Adsorbed layer on the centred rectangular lattice, with V₁, V₂, V₃ and V₄

The infinite centred rectangular lattice consists of the integer points (x, y) with x + y even, with metric R² = x² + 2y². Each site has an occupation n = 0 or 1, and H = Σ V nᵢnⱼ, counting each pair once, with couplings labelled by symmetry class. The particles model adatoms on the long-bridge sites of a bcc(110) face, ignoring any lower symmetry of the substrate.

class | R² | example | pairs per site
1 | 3 | (0,0) to (1,1) | 2
2 | 4 | (0,0) to (2,0) | 1
3 | 8 | (0,0) to (0,2) | 1
4 | 11 | (0,0) to (3,1) | 2

Bound the least energy per site E₀ at each coverage θ from 0 to 1/2, for (V₁, V₂, V₃, V₄) = (6, 4, 2, −1), (12, 4, 4, −1), (10, −3, 6, −4), (20, 7, 2, −6), (−10, 7, 3, 1), (6, 3, 1, −2), (5, 3, 3, −1), (12, 9, 7, 3) and (20, 17, 7, 4).

With spatial averages θ = ⟨n⟩ and P = ⟨nᵢnⱼ⟩, the energy per site is E = 2V₁P₁ + V₂P₂ + V₃P₃ + 2V₄P₄. An inequality that holds in every state of a small cluster can be averaged over all the cluster's symmetry images. That makes it a linear constraint on these moments in any configuration, periodic or not. Below, a, b, c, … are the values on a cluster's sites, in order, and brackets give the classes of their pairs. Coexisting domains of two structures attain the chord between their points (θ, E). Kanamori's method proves a chord to be E₀ by writing E minus the chord as a sum of nonnegative terms.

For (6, 4, 2, −1), E = 12P₁ + 4P₂ + 2P₃ − 2P₄. A search of periodic cells suggests these structures, with moments (θ, P₁, P₂, P₃, P₄):
I: the empty lattice; (0, 0, 0, 0, 0); E = 0
II: particles only where 3x − y ≡ 0 mod 8 (4-site cell); (1/4, 0, 0, 0, 1/8); E = −1/4
III: particles only where x ≡ 0 mod 3 (3-site cell); (1/3, 0, 0, 1/3, 1/3); E = 0
IV: particles only where 3x − y ≡ 0, 2 mod 8 (4-site cell); (1/2, 1/8, 1/4, 1/4, 3/8); E = 9/4

On the triangle a (0,0), b (3,1), c (0,2) [ac in class 3; ab, bc in 4], the integer N = a−b+c has ⟨N⟩ = θ and ⟨N²⟩ = 3θ + 2P₃ − 4P₄, so N(N−1) ≥ 0 gives L₁ = θ + P₃ − 2P₄ ≥ 0.
Chord I–II is exact, as E + θ = L₁ + 12P₁ + 4P₂ + P₃ ≥ 0.
On the rhombus a (1,−1), b (0,0), c (2,0), d (1,1) [ab, ac, bd, cd in 1; bc in 2; ad in 3], N = a+b+c+d has ⟨N⟩ = 4θ and ⟨N²⟩ = 4θ + 8P₁ + 2P₂ + 2P₃, so (N−1)(N−2) ≥ 0 gives L₂ = 1 − 4θ + 4P₁ + P₂ + P₃ ≥ 0.
Chord II–III is exact, as E − (3θ − 1) = L₁ + L₂ + 8P₁ + 3P₂ ≥ 0.
On (−2,0), (0,0), (1,1) [bc in 1; ab in 2; ac in 4], (b+c−a)(b+c−a−1) ≥ 0 gives L₃ = θ + P₁ − P₂ − P₄ ≥ 0.
On (0,0), (2,0), (1,1) [ac, bc in 1; ab in 2], (a+b+c−1)(a+b+c−2) ≥ 0 gives L₄ = 1 − 3θ + 2P₁ + P₂ ≥ 0.
Chord III–IV is exact, as E − ((27/2)θ − 9/2) = (3/4)L₁ + (5/4)L₂ + (1/2)L₃ + (13/4)L₄ ≥ 0.

So at chemical potential μ the ground state has θ = 1/4 for −1 < μ < 3 and θ = 1/3 for 3 < μ < 27/2. A linear program at fixed θ also bounds E₀, starting from the range that the one-site moment leaves each term alone (Fréchet's inequalities). The table gives its bound at the θ of II, III and IV as larger clusters are admitted, and the worst gap there, relative to the 16/9 by which III beats a random arrangement with the same θ, which has E = 16/9.

θ | 1/4 | 1/3 | 1/2 | gap
each term alone (Fréchet) | −1/2 | −2/3 | −1 | 183%
plus L on ≤ 3 sites | −1/4 | −1/3 | 11/6 | 23%
plus L on ≤ 4 sites | −1/4 | 0 | 9/4 | 0

For (12, 4, 4, −1), E = 24P₁ + 4P₂ + 4P₃ − 2P₄. The candidates are:
I: θ = 0, E = 0
II: θ = 1/4, E = −1/4
III: θ = 1/3, E = 2/3
V: particles only where x ≡ 0 mod 2 (2-site cell); (1/2, 0, 1/2, 1/2, 0); E = 4

Chord I–II is exact, as E + θ = L₁ + 24P₁ + 4P₂ + 3P₃ ≥ 0.
Chord II–III is exact, as E − (11θ − 3) = L₁ + 3L₂ + 12P₁ + P₂ ≥ 0.
Chord III–V is exact, as E − (20θ − 6) = 4L₂ + 2L₃ + 2L₄ + 2P₁ ≥ 0.
So θ = 1/4 for −1 < μ < 11 and θ = 1/3 for 11 < μ < 20. At θ = 1/2 the linear program's bound, with Fréchet's inequalities always kept, drops from 4 to 2 without L₂, 3 without L₃ and 19/5 without L₄. No other single L matters there.

For (10, −3, 6, −4), E = 20P₁ − 3P₂ + 6P₃ − 8P₄. The candidates are:
I: θ = 0, E = 0
II: θ = 1/4, E = −1
VI: particles only where y ≡ 0 mod 3 (3-site cell); (1/3, 0, 1/3, 0, 0); E = −1
IV: θ = 1/2, E = 1/4

On a (0,0), b (1,1), c (3,1), d (0,2) [ab, bd in 1; bc in 2; ad in 3; ac, cd in 4], N = a+b−c+d has ⟨N⟩ = 2θ and ⟨N²⟩ = 4θ + 4P₁ − 2P₂ + 2P₃ − 4P₄, so N(N−1) ≥ 0 gives L₅ = θ + 2P₁ − P₂ + P₃ − 2P₄ ≥ 0.
Chord I–II is exact, as E + 4θ = L₁ + 3L₅ + 14P₁ + 2P₃ ≥ 0.
Chord II–VI is exact, as E + 1 = L₂ + 4L₅ + 8P₁ + P₃ ≥ 0.
On (0,0), (1,1), (0,2) [ab, bc in 1; ac in 3], (a+b+c−1)(a+b+c−2) ≥ 0 gives L₆ = 1 − 3θ + 2P₁ + P₃ ≥ 0.
Chord VI–IV is exact, as E − ((15/2)θ − 7/2) = (5/2)L₂ + 3L₃ + (5/2)L₅ + L₆ ≥ 0.
So θ = 1/4 for −4 < μ < 0 and θ = 1/3 for 0 < μ < 15/2. At θ = 1/2 the linear program's bound drops from 1/4 to −1/2 without L₃ and 0 without L₆. No other single L matters there.

For (20, 7, 2, −6), E = 40P₁ + 7P₂ + 2P₃ − 12P₄. The candidates are:
I: θ = 0, E = 0
III: θ = 1/3, E = −10/3
IV: θ = 1/2, E = 11/4

Chord I–III is exact, as E + 10θ = 2L₁ + 8L₃ + 32P₁ + 15P₂ ≥ 0.
Chord III–IV is exact, as E − ((73/2)θ − 31/2) = (7/4)L₁ + (1/4)L₂ + (17/2)L₃ + (61/4)L₄ ≥ 0.
So θ = 1/3 for −10 < μ < 73/2.

For (−10, 7, 3, 1), E = −20P₁ + 7P₂ + 3P₃ + 2P₄. The candidates are:
I: θ = 0, E = 0
VII: particles only where x − y ≡ 0 mod 3 (3-site cell); (1/3, 1/6, 0, 0, 0); E = −10/3
VIII: particles only where x − y ≡ 0, 2 mod 8 (4-site cell); (1/2, 3/8, 1/4, 1/4, 1/8); E = −19/4

On the sites of L₆, (a−b+c)(a−b+c−1) ≥ 0 gives L₇ = θ − 2P₁ + P₃ ≥ 0.
On the sites of L₄, (a+b−c)(a+b−c−1) ≥ 0 gives L₈ = θ − 2P₁ + P₂ ≥ 0.
Chord I–VII is exact, as E + 10θ = 3L₇ + 7L₈ + 2P₄ ≥ 0.
On the sites of L₁, (a+b+c−1)(a+b+c−2) ≥ 0 gives L₉ = 1 − 3θ + P₃ + 2P₄ ≥ 0.
On the sites of L₅, N = a−b+c+d has ⟨N⟩ = 2θ and ⟨N²⟩ = 4θ − 4P₁ − 2P₂ + 2P₃ + 4P₄, so N(N−1) ≥ 0 gives L₁₀ = θ − 2P₁ − P₂ + P₃ + 2P₄ ≥ 0.
Chord VII–VIII is exact, as E − (−(17/2)θ − 1/2) = 2L₇ + (15/2)L₈ + (1/2)L₉ + (1/2)L₁₀ ≥ 0.
So θ = 1/3 for −10 < μ < −17/2. At θ = 1/2 the linear program's bound drops from −19/4 to −21/4 without L₇, −17/2 without L₈, −5 without L₉ and −5 without L₁₀. No other single L matters there.

For (6, 3, 1, −2), E = 12P₁ + 3P₂ + P₃ − 4P₄. The candidates are:
I: θ = 0, E = 0
III: θ = 1/3, E = −1
IX: vacancies only where x ≡ 0 mod 3 (3-site cell); (2/3, 1/3, 1/3, 2/3, 2/3); E = 3

Chord I–III is exact, as E + 3θ = L₁ + 2L₃ + 10P₁ + 5P₂ ≥ 0.
Chord III–IX is exact, as E − (12θ − 5) = L₁ + 2L₃ + 5L₄ ≥ 0.
So θ = 1/3 for −3 < μ < 12.

For (5, 3, 3, −1), E = 10P₁ + 3P₂ + 3P₃ − 2P₄. The candidates are:
I: θ = 0, E = 0
II: θ = 1/4, E = −1/4
III: θ = 1/3, E = 1/3
X: particles only where x − y ≡ 0 mod 4 (2-site cell); (1/2, 1/4, 0, 0, 1/4); E = 2

Chord I–II is exact, as E + θ = L₁ + 10P₁ + 3P₂ + 2P₃ ≥ 0.
Chord II–III is exact, as E − (7θ − 2) = L₁ + 2L₂ + 2P₁ + P₂ ≥ 0.
Chord III–X is exact, as E − (10θ − 3) = L₁ + 2L₂ + L₄ ≥ 0.
So θ = 1/4 for −1 < μ < 7 and θ = 1/3 for 7 < μ < 10. At θ = 1/2 the linear program's bound drops from 2 to 3/2 without L₁ and 7/4 without L₄. No other single L matters there.

For (12, 9, 7, 3), E = 24P₁ + 9P₂ + 7P₃ + 6P₄. The candidates are:
I: θ = 0, E = 0
XI: particles only at (0,0), with periods (2,2), (2,−2) (4-site cell); (1/4, 0, 0, 0, 0); E = 0
X: θ = 1/2, E = 15/2

Chord I–XI is exact, as E = 24P₁ + 9P₂ + 7P₃ + 6P₄ ≥ 0.
On the sites of L₅, N = a+b+c+d has ⟨N⟩ = 4θ and ⟨N²⟩ = 4θ + 4P₁ + 2P₂ + 2P₃ + 4P₄, so (N−1)(N−2) ≥ 0 gives L₁₁ = 1 − 4θ + 2P₁ + P₂ + P₃ + 2P₄ ≥ 0.
On the parallelogram a (0,0), b (2,0), c (−1,1), d (1,1) [ac, ad, bd in 1; ab, cd in 2; bc in 4], N = a+b+c+d has ⟨N⟩ = 4θ and ⟨N²⟩ = 4θ + 6P₁ + 4P₂ + 2P₄, so (N−1)(N−2) ≥ 0 gives L₁₂ = 1 − 4θ + 3P₁ + 2P₂ + P₄ ≥ 0.
Chord XI–X is exact, as E − (30θ − 15/2) = (15/4)L₂ + (9/4)L₁₁ + (3/2)L₁₂ + P₃ ≥ 0.
So θ = 1/4 for 0 < μ < 30.

For (20, 17, 7, 4), E = 40P₁ + 17P₂ + 7P₃ + 8P₄. The candidates are:
I: θ = 0, E = 0
XI: θ = 1/4, E = 0
V: θ = 1/2, E = 12

Chord I–XI is exact, as E = 40P₁ + 17P₂ + 7P₃ + 8P₄ ≥ 0.
Chord XI–V is exact, as E − (48θ − 12) = (11/2)L₂ + (3/2)L₁₁ + 5L₁₂ ≥ 0.
So θ = 1/4 for 0 < μ < 48.

The searches whose results were kept took 0.01 s, with candidate clusters and inequalities already listed.